Lowest level of an undecomino with free and attractive walls

· · A · ·
· · B C D
E F G H ·
· I J K ·

In the union of these 11 unit squares, a particle has the energy ∫|∇ψ|² + ∮αψ², so that ∂ψ/∂n + αψ = 0 on the boundary. Here α = −1.5 along the bottom of E, the left of AB and the right of D; and α = 0 (free, or Neumann) on every other wall. Bound the lowest eigenvalue λ, in the continuum. How does λ respond to a change of one wall?

Bounds are rounded outwards (lower ones down, upper ones up). Gaps come from the printed bounds.

A constant ψ gives λ ≤ (−1.5×4)/11 = −6/11. Along a straight run of squares, the energy per unit probability is at least the lowest level of an interval with the same length and end coefficients.

direction | runs | length | α at the ends | level ≥
along x | A | 1 | −1.5, 0 | −2.631
along x | BCD | 3 | −1.5, −1.5 | −2.344
along x | EFGH | 4 | 0, 0 | 0
along x | IJK | 3 | 0, 0 | 0
along y | ABGJ | 4 | 0, 0 | 0
along y | CHK | 3 | 0, 0 | 0
along y | D | 1 | 0, 0 | 0
along y | E | 1 | −1.5, 0 | −2.631
along y | FI | 2 | 0, 0 | 0

No square's two runs are cheaper than A's, so slicing gives λ ≥ −2.631.

From above, try a piecewise bilinear ψ with these corner values:

 ·  ·  2  1  ·  ·
 ·  ·  2  1  4 20
 0  0  1  1  3 20
 0  0  0  0  0  ·
 ·  0  0  0  0  ·

Summed over A to K, ∫|∇ψ|² = (6 + 4 + 40 + 1636 + 0 + 4 + 6 + 34 + 0 + 0 + 0)/6 = 865/3 and ∫ψ² = (84 + 58 + 202 + 5788 + 0 + 4 + 12 + 52 + 0 + 0 + 0)/36 = 1550/9. The integral of ψ² is 1219/3 where α = −1.5. So λ ≤ −5781/3100 ≤ −1.864.

Hersch's method gives each shared edge its own number p, and adds p∫ψ² over that edge to the energy on one side and −p∫ψ² on the other, which changes nothing in total. Each square then separates into intervals with these Robin coefficients at their ends (α at walls), and λ is at least the lowest square's level. The table gives each interval's two coefficients and its ground state, with rounded constants and coordinates measured within the square, and adds up the exact levels, each rounded down.

square | x ends: ground state | y ends: ground state | level ≥
A | (−1.5, 0): cosh(1.62(1−x)) | (0.47, 0): cos(0.636(1−y)) | −2.631 + 0.404 = −2.227
B | (−1.5, 0.22): cosh(1.60(1−x) + 0.14) | (1.77, −0.47): sin(0.570y + 0.31) | −2.549 + 0.324 = −2.225
C | (−0.22, −1.66): cosh(1.78x − 0.12) | (1.49, 0): cos(0.986(1−y)) | −3.185 + 0.972 = −2.213
D | (1.66, −1.5): sinh(1.49x + 1.5) | (0, 0): 1 | −2.226
E | (0, 0.47): cos(0.636x) | (−1.5, 0): cosh(1.62(1−y)) | 0.404 − 2.631 = −2.227
F | (−0.47, −1.57): cosh(1.75x − 0.28) | (1.2, 0): cos(0.918(1−y)) | −3.047 + 0.842 = −2.205
G | (1.57, −0.01): sin(0.996x + 0.57) | (1.32, −1.77): cosh(1.78y + 0.95) | 0.991 − 3.187 = −2.196
H | (0.01, 0): cos(0.0998(1−x)) | (1.44, −1.49): cosh(1.49y + 2.0) | 0.009 − 2.229 = −2.220
I | (0, −0.32): cosh(0.598x) | (0, −1.2): cosh(1.37y) | −0.358 − 1.869 = −2.227
J | (0.32, −0.29): sinh(0.249x + 1.0) | (0, −1.32): cosh(1.47y) | −0.063 − 2.155 = −2.218
K | (0.29, 0): cos(0.514(1−x)) | (0, −1.44): cosh(1.57y) | 0.264 − 2.466 = −2.202

Hence λ ≥ −2.227, set by A, E and I. Subdividing tightens this. Each row below uses the optimal p on its grid for the lower bound, and Rayleigh–Ritz with piecewise biquadratic functions for the upper one. Graded parts grow as 1:3:5:… from both ends.

parts per side | numbers p | functions | lower | upper | gap/(−upper) | time
1 | 13 | 63 | −2.226 | −2.187 | 1.8% | 6 ms
2 equal | 70 | 213 | −2.216 | −2.203 | 0.59% | 20 ms
4 graded | 316 | 777 | −2.2096 | −2.2062 | 0.15% | 30 ms
8 graded | 1336 | 2961 | −2.20765 | −2.20679 | 0.039% | 90 ms
16 graded | 5488 | 11553 | −2.20710 | −2.20687 | 0.010% | 0.6 s

With a single wall changed, the same two methods give these enclosures of λ, for seven of the twelve walls.

wall | α | lower | upper
right of D | −1.5 → 0 | −2.078 | −2.076
left of AB | −1.5 → 0 | −2.191 | −2.189
bottom of E | −1.5 → 0 | −2.208 | −2.206
left of I | 0 → ∞ | −2.208 | −2.206
top of CD | 0 → ∞ | −1.980 | −1.963
right of HK | 0 → ∞ | −2.156 | −2.145
right of A | 0 → ∞ | −2.191 | −2.189